Order of two Bloch levels at Γ in a face-centred cubic lattice with space group Fd3̄m

A particle in the infinite continuum has H = −∇² + V, with

V = −2.5 C₁ + 0.5 C₂
C₁ = sin(x + y) sin z + cos(x − y) cos z
C₂ = cos(2x + 2y) − cos(2x − 2y) + cyclic

Lengths are in units of a/2π and energies of (2πħ/a)²/2m, for a cube of side a. Reciprocal vectors G = (h, j, l) have integer entries that are all even or all odd, and |G|² = h² + j² + l².

At Bloch vector k = (0, 0, 0), sector A is even under (x, y, z) → (z, y, x) and (x, −z + π/2, −y + π/2), and odd under (−x, y + π/2, z + π/2). Sector B is even under (z, y, x) and (−x, y + π/2, z + π/2), and odd under (x + π/2, −y, z + π/2). Bound their lowest levels, E_A and E_B, and Δ = E_B − E_A. “+ cyclic” adds the two images, under x → y → z → x, of all the terms before it in its sum.

Bounds are rounded outwards (lower ones down, upper ones up). Percentages, and bounds on Δ for this V, come from the printed numbers.

Term by term V ≥ −(2.5×2 + 0.5×6) = −8, and subdividing the cell proves V ≥ v = −6.54.

Sector A has symmetrized waves of kinetic energy 3, 4, 11, …, of which six are needed.

function | kinetic energy t | mean square
f₁ = sin(x + y) cos z + cos(x − y) sin z | 3 | 1/2
f₂ = sin 2x + sin 2y + sin 2z | 4 | 3/2
f₃ = sin(3x + y + z) − sin(3x + y − z) − sin(3x − y + z) − sin(3x − y − z) + cyclic | 11 | 6
f₄ = sin 2x sin 2y sin 2z | 12 | 1/8
f₅ = sin(3x + 3y + z) + sin(3x + 3y − z) − sin(3x − 3y + z) + sin(3x − 3y − z) + cyclic | 19 | 6
f₆ = cos 4x sin 2y + cos 4x sin 2z + cyclic | 20 | 3/2

C₁f₁ = (1/2) f₂ + (1/2) f₄
C₂f₁ = −(3/2) f₁ + (1/2) f₃ + (1/4) f₅
Vf₁ = −0.75 f₁ − 1.25 f₂ + 0.25 f₃ − 1.25 f₄ + 0.125 f₅
C₁f₂ = (3/2) f₁ − (1/4) f₃
C₂f₂ = −2 f₂ − 6 f₄ + f₆
Vf₂ = −3.75 f₁ − f₂ + 0.625 f₃ − 3 f₄ + 0.5 f₆

So f₁ has energy θ = 3 − 0.75 = 2.25, and squared couplings (after normalization) w₂ = 1.25²×3 = 4.6875, w₃ = 0.25²×12 = 0.75, w₄ = 1.25²/4 = 0.390625 and w₅ = 0.125²×12 = 0.1875. Orthogonal to f₁ and f₂, H ≥ t + v ≥ 11 − 6.54 = 4.46. So E = −0.25 is a lower bound if the Schur complement of H − E on f₁ and f₂ is nonnegative. Each other function lowers that by at most the product of its couplings over t + v − E, which leaves 1/2 × [[a, b], [b, c]], with
a = 2.5 − 0.75/4.71 − 0.390625/5.71 − 0.1875/12.71 ≥ 2.257
c = 9.75 − 4.6875/4.71 − 2.25/5.71 − 0.75/13.71 ≥ 8.306
|b| = |−3.75 − 1.875/4.71 − 0.9375/5.71| ≤ 4.313
As a > 0 and ac ≥ b², E_A ≥ −0.25. From above, f₁ + u f₂ has energy (2.25 − 7.5 u + 9 u²)/(1 + 3 u²), and u = 0.49 gives E_A ≤ 0.43.

Sector B starts at t = 3, 8, 11, …, of which eleven are needed.

function | t | mean square
g₁ = cos(x + y) sin z + sin(x − y) cos z | 3 | 1/2
g₂ = sin 2x cos 2y + cos 2y sin 2z | 8 | 1/2
g₃ = sin(3x + y) cos z − cos(3x − y) sin z + cos(x + y) sin 3z − sin(x − y) cos 3z | 11 | 1
g₄ = sin(x + 3y) cos z + cos(x − 3y) sin z | 11 | 1/2
g₅ = cos 2x sin 2y cos 2z | 12 | 1/8
g₆ = sin 4y | 16 | 1/2
g₇ = cos(3x + 3y) sin z − sin(3x − 3y) cos z + sin(x + 3y) cos 3z − cos(x − 3y) sin 3z | 19 | 1
g₈ = sin(3x + y) cos 3z + cos(3x − y) sin 3z | 19 | 1/2
g₉ = cos 4x cos 2y sin 2z + sin 2x cos 2y cos 4z | 24 | 1/4
g₁₀ = sin 2x sin 4y sin 2z | 24 | 1/8
g₁₁ = cos 4x sin 4y + sin 4y cos 4z | 32 | 1/2

C₁g₁ = (1/2) g₂ − (1/2) g₅
C₂g₁ = (1/2) g₁ − g₄ + (1/2) g₇ + (1/2) g₈
Vg₁ = 0.25 g₁ − 1.25 g₂ − 0.5 g₄ + 1.25 g₅ + 0.25 g₇ + 0.25 g₈
C₁g₂ = (1/2) g₁ + (1/4) g₃ + (1/2) g₄ − (1/4) g₇
C₂g₂ = −g₂ − g₆ + g₉ − 2 g₁₀ + (1/2) g₁₁
Vg₂ = −1.25 g₁ − 0.5 g₂ − 0.625 g₃ − 1.25 g₄ − 0.5 g₆ + 0.625 g₇ + 0.5 g₉ − g₁₀ + 0.25 g₁₁

Here θ = 3 + 0.25 = 3.25, and w₂ = 1.25² = 1.5625, w₄ = 0.5² = 0.25, w₅ = 1.25²/4 = 0.390625, w₇ = 0.25²×2 = 0.125 and w₈ = 0.25² = 0.0625. Keeping g₁ and g₂, with E = 2.34 below 11 − 6.54:
a = 0.91 − 0.25/2.12 − 0.390625/3.12 − 0.1875/10.12 ≥ 0.648
c = 5.16 − 2.34375/2.12 − 0.25/7.12 − 0.78125/10.12 − 0.375/15.12 − 0.0625/23.12 ≥ 3.914
|b| = |−1.25 − 0.625/2.12 − 0.3125/10.12| ≤ 1.576
As a > 0 and ac ≥ b², E_B ≥ 2.34. From above, g₁ + u g₂ has energy (3.25 − 2.5 u + 7.5 u²)/(1 + u²), and u = 0.27 gives E_B ≤ 2.91.

So far 1.91 ≤ Δ ≤ 3.16, which already puts A lower. Now let P project on a sector's n functions of least kinetic energy, listed above or not. Ritz's upper bound ignores the rest. Schur's lower bound keeps the couplings to them, but lowers V to −6.54 among them. Aronszajn's lowers W = V + 6.54 ≥ 0 to WP(PWP)⁻¹PW, and also bounds the second level, which Temple's inequality needs.

sector | n | Ritz (upper) | Schur | Aronszajn | Temple | (upper − best lower)/splitting | time
A | 1 | 2.25 | −3.40 | −2.69 | −14.13 | 184% | 5 ms
A | 3 | 0.22 | −0.09 | −0.04 | −0.20 | 9.7% | 4 ms
A | 7 | 0.0577 | 0.0552 | 0.0553 | 0.0461 | 0.089% | 4 ms
A | 17 | 0.0556876 | 0.0556826 | 0.0556828 | 0.0556394 | 0.00018% | 5 ms
B | 1 | 3.25 | 0.78 | 0.97 | −5.41 | 85% | 6 ms
B | 4 | 2.82 | 2.66 | 2.66 | 2.48 | 6.0% | 6 ms
B | 9 | 2.7468 | 2.7387 | 2.7391 | 2.7174 | 0.29% | 6 ms
B | 20 | 2.740868 | 2.740794 | 2.740796 | 2.740288 | 0.0027% | 6 ms
B | 46 | 2.74080389 | 2.74080381 | 2.74080381 | 2.74080284 | 3.0×10⁻⁶% | 9 ms

Hence 2.68511621 ≤ Δ ≤ 2.68512109, and A is lower. Among all the levels at this k (uncertified), E_A is band 2 and E_B is shared by bands 6 to 8.

First-order perturbation theory gives Δ = 1. Second order gives 2.25 − 4.6875/1 − 0.75/8 − 0.390625/9 − 0.1875/16 ≈ −2.586 for A, which is provably too low, by about 98% of |Δ|. For B it gives 3.25 − 1.5625/5 − 0.25/8 − 0.390625/9 − 0.1875/16 ≈ 2.851, which is provably too high, by about 4.1% of |Δ|.

With λV in place of V, the two unrounded second-order sums predict Δ ≈ λ + 4.438 λ².

λ | predicted | certified Δ
−1 | 3.44 | [0.325, 0.326]
0.25 | 0.527 | [0.491, 0.492]
0.5 | 1.61 | [1.20, 1.21]
1 | 5.44 | [2.68, 2.69]
2 | 19.8 | [5.05, 5.06]
4 | 75.0 | [7.91, 7.92]